The head of the 3 ← 0 band of ⁴⁰Ca³⁵Cl⁺

For the ¹Σ⁺ state of ⁴⁰Ca³⁵Cl⁺, let ρ = r/(2.36 Å) > 0 be the scaled bond length and z = 1 − 1/ρ. At rotational quantum number J, in cm⁻¹,

H_J = 0.1623(−d²/dρ² + J(J + 1)/ρ²) + V, V = 302900z² − 296000z³ − 378000z⁴ + 539000z⁵ + 15000000z⁶.

The constant B = 0.1623 belongs to the reduced mass 18.65 u. V was fitted to CCSD(T)/def2-TZVPP energies from 2.10 to 2.67 Å (rms error 1 cm⁻¹ about its unrounded minimum) and made to keep a single well outside that range; the rounded numbers define H_J.

Its eigenvalues are E(v, J), v = 0, 1, …. The R branch has lines R(J) = E(3, J + 1) − E(0, J). Find a J at which they stop rising and turn back, and prove it. All claims are about this model, not about experiment.

Bounds, including derived ones, are rounded outwards (lower ones down, upper ones up). Widths come from the rounded bounds, not all of which are printed.

An uncertified grid solution has rotational constants B₀ = 0.161948 and B₃ = 0.159837. With m = J + 1 the lines are then near 1312.41 + 0.321785m − 0.002111m², highest at J ≈ 75.2. The centrifugal term −4Dm³, with D = 0.1623²/302900 = 8.70×10⁻⁸, moves this to 73.8, and the grid's own lines peak at J = 74. A proof needs opposite signs for

R(74) − R(73) = E(3, 75) − E(3, 74) − E(0, 74) + E(0, 73),
R(75) − R(74) = E(3, 76) − E(3, 75) − E(0, 75) + E(0, 74).

Upper bounds alone decide neither. Sharp lower bounds up to v = 3 need a rough one on v = 4. Sturm's theorem gives V ≥ 260000(z − 0.0014)² − 4 on z < 1. This Kratzer potential has the exact levels 260000·0.9986²·(1 − g/n²) − 4, with g = 260000/0.1623 = 1601971.66 and n = v + ½ + √(g + (J + ½)²). Hence E(4, 73) ≥ 2692 (n = 1272.322506), E(4, 74) ≥ 2715.5 (n = 1272.380873), E(4, 75) ≥ 2739.3 (n = 1272.440025) and E(4, 76) ≥ 2763.5 (n = 1272.499963).

At J = 75, the 4 functions ρ^(1351 + k) exp(−1340ρ), k = 0, 1, 2, 3, have Ritz values θ = 1141.5874, 1578.0391, 2011.5764, 2442.3427, rounded up. The residuals (H − θᵢ)φᵢ of the Ritz vectors have the Gram matrix

G ≈ [2.05536, −14.6186, 0.614014, 0.488915; −14.6186, 105.957, −25.9212, 11.9161; 0.614014, −25.9212, 261.996, −63.6967; 0.488915, 11.9161, −63.6967, 508.520].

The distances to 2739.3 are d = 1597.71, 1161.26, 727.724, 296.957. Lehmann's lower bounds are the eigenvalues of the matrix form of Temple's formula,

θᵢδᵢⱼ − Gᵢⱼ/√(dᵢdⱼ) ≈ [1141.5861, 0.0107, −0.0006, −0.0007; 0.0107, 1577.9478, 0.0282, −0.0203; −0.0006, 0.0282, 2011.2164, 0.1370; −0.0007, −0.0203, 0.1370, 2440.6302],

namely E(0, 75) ≥ 1141.5860, E(1, 75) ≥ 1577.9478, E(2, 75) ≥ 2011.2163 and E(3, 75) ≥ 2440.6302.

The table's first two rows take their upper bounds from ρ^1351 to ρ^1354, times exp(−1340ρ), and each later row adds one power at either end. Widths of enclosures are relative to 2B = 0.3246, the spacing of lines near the band's origin. Bounds that are not printed are kept to 7 decimals. Lehmann's times leave out optimizing the Kratzer potential and the exponents.

lower bounds | width of E(0, 75) | width of E(3, 75) | R(74) − R(73) | R(75) − R(74) | time
Kratzer | 6980% | 32800% | [−130, 130] | [−130, 130] | 300 ms
Lehmann, 4 functions | 0.43% | 528% | [−1.8, 1.8] | [−1.8, 1.8] | 30 ms
Lehmann, 6 functions | 0.0014% | 513% | [−1.7, 1.7] | [−1.7, 1.7] | 30 ms
Lehmann, 8 functions | 3.1×10⁻⁵% | 0.47% | [−0.0008, 0.0023] | [−0.0052, −0.0021] | 30 ms
Lehmann, 10 functions | 3.1×10⁻⁵% | 0.013% | [0.000692, 0.000771] | [−0.003719, −0.003634] | 40 ms
Lehmann, 12 functions | 3.1×10⁻⁵% | 6.2×10⁻⁵% | [0.0007321, 0.0007328] | [−0.0036753, −0.0036747] | 50 ms

Both signs are first decided with 10 functions. The last row gives

J | E(0, J) | E(3, J + 1) | R(J)
73 | [1093.6139454, 1093.6139455] | [2418.1247610, 2418.1247613] | [1324.5108155, 1324.5108159]
74 | [1117.4410108, 1117.4410109] | [2441.9525589, 2441.9525591] | [1324.5115480, 1324.5115483]
75 | [1141.5861698, 1141.5861699] | [2466.0940429, 2466.0940431] | [1324.5078730, 1324.5078733]

So the R branch of ⁴⁰Ca³⁵Cl⁺ turns back at J = 74, about 12.1 cm⁻¹ above the band's origin. The rigid estimate 75.2 is 1 line too late, and the corrected one, 73.8, names the right line.

Gaps and ratios use the printed bounds unless stated. Intermediate decimals and uncertified values are each rounded from full precision, but the formula for the lines and both estimates of J use the printed constants.